One hole at infinite repulsion on a graph of six sites and ten bonds

Five electrons, at most one to a site, move with the hopping T for each spin, whose one-particle matrix is also called T. For this Hamiltonian H, enclose the lowest eigenvalue E₀, and compare it with the fully polarized states, for
  (a) T = (3c₁†c₂ + c₁†c₃ + c₁†c₄ + c₂†c₄ + c₂†c₅ + c₃†c₄ + c₃†c₅ + c₃†c₆ + c₄†c₅ + c₅†c₆ + h.c.)
  (b) T = (c₁†c₂ + c₁†c₃ + c₁†c₄ + c₂†c₄ + c₂†c₅ + c₃†c₄ + c₃†c₅ + c₃†c₆ + c₄†c₅ + c₅†c₆ + h.c.)
  (c) T = (2c₁†c₂ + c₁†c₃ + c₁†c₄ + c₂†c₄ + c₂†c₅ + c₃†c₄ + c₃†c₅ + c₃†c₆ + c₄†c₅ + c₅†c₆ + h.c.)
  (d) T = (3c₁†c₂ + 2c₁†c₃ + 3c₁†c₄ + 3c₂†c₄ + 2c₂†c₅ + 3c₃†c₄ + 3c₃†c₅ + 2c₃†c₆ + 3c₄†c₅ + 2c₅†c₆ + h.c.)

Bounds are rounded outwards (lower ones down, upper ones up). Percentages come from the rounded numbers as printed.

(a) Split a state by the hole's site. Each hop maps one part unitarily onto another, so by Cauchy–Schwarz the energy is at least that of one particle whose amplitudes are the parts' norms, with every hopping negative (Nagaoka). For a positive vector, the least ratio of image to vector bounds that matrix from below. The negative hoppings map (23, 23, 14, 17, 14, 7) to (−100, −100, −61, −74, −61, −28), so E₀ ≥ −61/14 ≥ −4.3572.

Among polarized electrons the hole moves with −T. Here −T already has only negative hoppings, so a polarized state is a ground state. The amplitudes (7, 7, 4, 5, 4, 2) go to (−30, −30, −18, −22, −18, −8), and ⟨H⟩ = −690/159 = −230/53 ≤ −4.3396.

Hence −4.3572 ≤ E₀ ≤ −4.3396, a gap of 0.41% of the trial energy's depth below the spectrum's mean (at 0). Numerically (uncertified) E₀ ≈ −4.3419, so the lower bound has 87% of the slack.

(b) The negative hoppings map (10, 10, 12, 13, 12, 7) to (−35, −35, −42, −44, −42, −24), so E₀ ≥ −7/2 = −3.5.

Here −T already has only negative hoppings, so a polarized state is a ground state. The amplitudes (4, 4, 5, 5, 5, 3) go to (−14, −14, −17, −18, −17, −10), and ⟨H⟩ = −402/116 = −201/58 ≤ −3.4655.

Hence −3.5 ≤ E₀ ≤ −3.4655, a gap of 1.0% of the trial energy's depth below the spectrum's mean (at 0). Numerically E₀ ≈ −3.4679, so the lower bound has 93% of the slack.

(c) The negative hoppings map (25, 25, 21, 24, 21, 11) to (−95, −95, −81, −92, −81, −42), so E₀ ≥ −27/7 ≥ −3.8572.

Here −T already has only negative hoppings, so a polarized state is a ground state. The amplitudes (7, 7, 6, 7, 6, 3) go to (−27, −27, −23, −26, −23, −12), and ⟨H⟩ = −872/228 = −218/57 ≤ −3.8245.

Hence −3.8572 ≤ E₀ ≤ −3.8245, a gap of 0.86% of the trial energy's depth below the spectrum's mean (at 0). Numerically E₀ ≈ −3.8256, so the lower bound has 97% of the slack.

(d) The negative hoppings map (8, 8, 9, 11, 9, 4) to (−75, −75, −84, −102, −84, −36), so E₀ ≥ −75/8 = −9.375.

Here −T already has only negative hoppings, so a polarized state is a ground state. The amplitudes (6, 6, 7, 8, 7, 3) go to (−56, −56, −63, −78, −63, −28), and ⟨H⟩ = −2262/243 = −754/81 ≤ −9.3086.

Hence −9.375 ≤ E₀ ≤ −9.3086, a gap of 0.71% of the trial energy's depth below the spectrum's mean (at 0). Numerically E₀ ≈ −9.3167, so the lower bound has 88% of the slack.